Free energy of the five-state Potts ferromagnet on the triangular lattice

The infinite triangular lattice has a site at each integer (x,y). Bonds join sites that differ by (1,0), (0,1) or (1,−1). Each site has one of the colours a, b, c, d, e, and δᵢⱼ is 1 for equal colours and 0 otherwise. The Boltzmann weight has a factor 2^δᵢⱼ for each bond. Z sums these weights on a box of N sites with free boundaries. Bound p = lim (ln Z)/N, which is −βf per site.

Bounds are rounded outwards (lower ones down, upper ones up). Gaps and percentages come from the printed numbers.

Give the states a, b, c, d, e independent probabilities (1/41, 37/41, 1/41, 1/41, 1/41) on every site. By Gibbs–Bogoliubov, p is at least any state's entropy plus its mean log weight, here 0.4549 + 2.4503 ln 2, so p ≥ 2.1533.

Order the sites by y, then x, and write the weight as a product of one factor W per site, which depends on that site and on a few earlier ones, its shield. Summing over the last site turns its W into a number R(shield), and so on backwards, so each site multiplies Z by between min R and max R. Moving a positive factor from some sites in one W to their translates in another leaves p unchanged, and can make R more even. Site 0 is the origin, and its shield is the first k of 1, 2, … = (−1,0), (1,−1), (0,−1), (2,−1), (3,−1), (−2,0), (4,−1), (−3,0). Shield states are listed up to permuting the colours.

With nothing moved, only the sites that interact with site 0 matter.
W = 2^(δ₀₁ + δ₀₂ + δ₀₃), so R(aaa) = 8 + 4 = 12, R(aab) = R(aba) = R(abb) = 4 + 2 + 3 = 9, R(abc) = 3×2 + 2 = 8.
Hence 8 ≤ e^p ≤ 12, and 2.079 ≤ p ≤ 2.485.

At k = 3, move factors from 1,3 to 0,2 and 2,3 to 0,1.
W = 2^(δ₀₁ + δ₀₂ + δ₀₃) · (6/5)^(δ₀₁ + δ₀₂ − δ₁₃ − δ₂₃), so R(aaa) = 8 + 4×25/36 = 97/9, R(aab) = 144/25 + 2 + 3 = 269/25, R(aba) = R(abb) = 4 + 2 + 3×5/6 = 17/2, R(abc) = 2×12/5 + 2 + 2 = 44/5.
Hence 17/2 ≤ e^p ≤ 97/9, and 2.140 ≤ p ≤ 2.378.

At k = 4, move factors from 1,2 to 0,4; 1,3 to 0,2; 2,3 to 0,1 and 2,4 to 1,0.
W = 2^(δ₀₁ + δ₀₂ + δ₀₃) · (9/7)^(δ₀₄ − δ₁₂) · (5/4)^(δ₀₁ + δ₀₂ − δ₁₃ − δ₂₃) · (17/16)^(δ₀₁ − δ₂₄), so R(aaaa) = 9.874, R(aaab) = 8.744, R(aaba) = 9.910, R(aabb) = 9.498, R(aabc) = 9.276, R(abaa) = 9.864, R(abab) = 4.000 + 2.420 + 3×0.753 = 8.679, R(abac) = 8.879, R(abba) = 9.132, R(abbb) = 9.099, R(abbc) = 8.754, R(abca) = 3.415 + 2.500 + 2.000 + 2 = 9.915, R(abcb) = 9.290, R(abcc) = 9.728, R(abcd) = 9.442.
Hence, rounding outwards, 8.678 ≤ e^p ≤ 9.916, and 2.160 ≤ p ≤ 2.295.

Next, arbitrary moved factors are optimized for each side separately, the lower one by a local search. The upper bound is then the Markov entropy decomposition, which replaces the entropy per site by that of a site given its shield. Gaps are relative to Δ = p − 2.0253, the gain over uniformly random states, which is 0.199 at the midpoint of the best bounds.
k | shield states | p ≥ | p ≤ | gap/Δ | time
3 | 5 | 2.173 | 2.377 | 103% | 0.1 s
4 | 15 | 2.188 | 2.280 | 46% | 0.1 s
5 | 52 | 2.194 | 2.271 | 39% | 0.2 s
6 | 202 | 2.208 | 2.247 | 20% | 0.6 s
7 | 855 | 2.210 | 2.240 | 15% | 4 s
8 | 3,845 | 2.214 | 2.234 | 10% | 3 s

Adding (2,−1) at k = 4 divides the gap by 2.2, while adding (3,−1) at k = 5 removes 16% of it. The Bethe approximation, 2.1716, lies 21% of Δ below the best lower bound. At k = 6, the upper bound is 2.485 with nothing moved, no better with one-site factors, 2.264 with pairs, 2.250 with triples and 2.247 with four-site factors, as with all factors.

The local distribution that attains the k = 8 upper bound has, uncertified, ⟨δᵢⱼ⟩ = 0.552, against 0.817 in the product state. With the weight 2^(δᵢⱼ) changed to w^(δᵢⱼ), the bounds on p are these.
w | product state ≥ | k = 6 ≥ | k = 6 ≤
5/4 | 1.743 | 1.756736 | 1.756782
3/2 | 1.852 | 1.90240 | 1.90338
5/3 | 1.915 | 2.0011 | 2.0052
2 | 2.153 | 2.208 | 2.247
5/2 | 2.765 | 2.7677 | 2.7751
3 | 3.301 | 3.3016 | 3.3029
5 | 4.828 | 4.828571 | 4.828584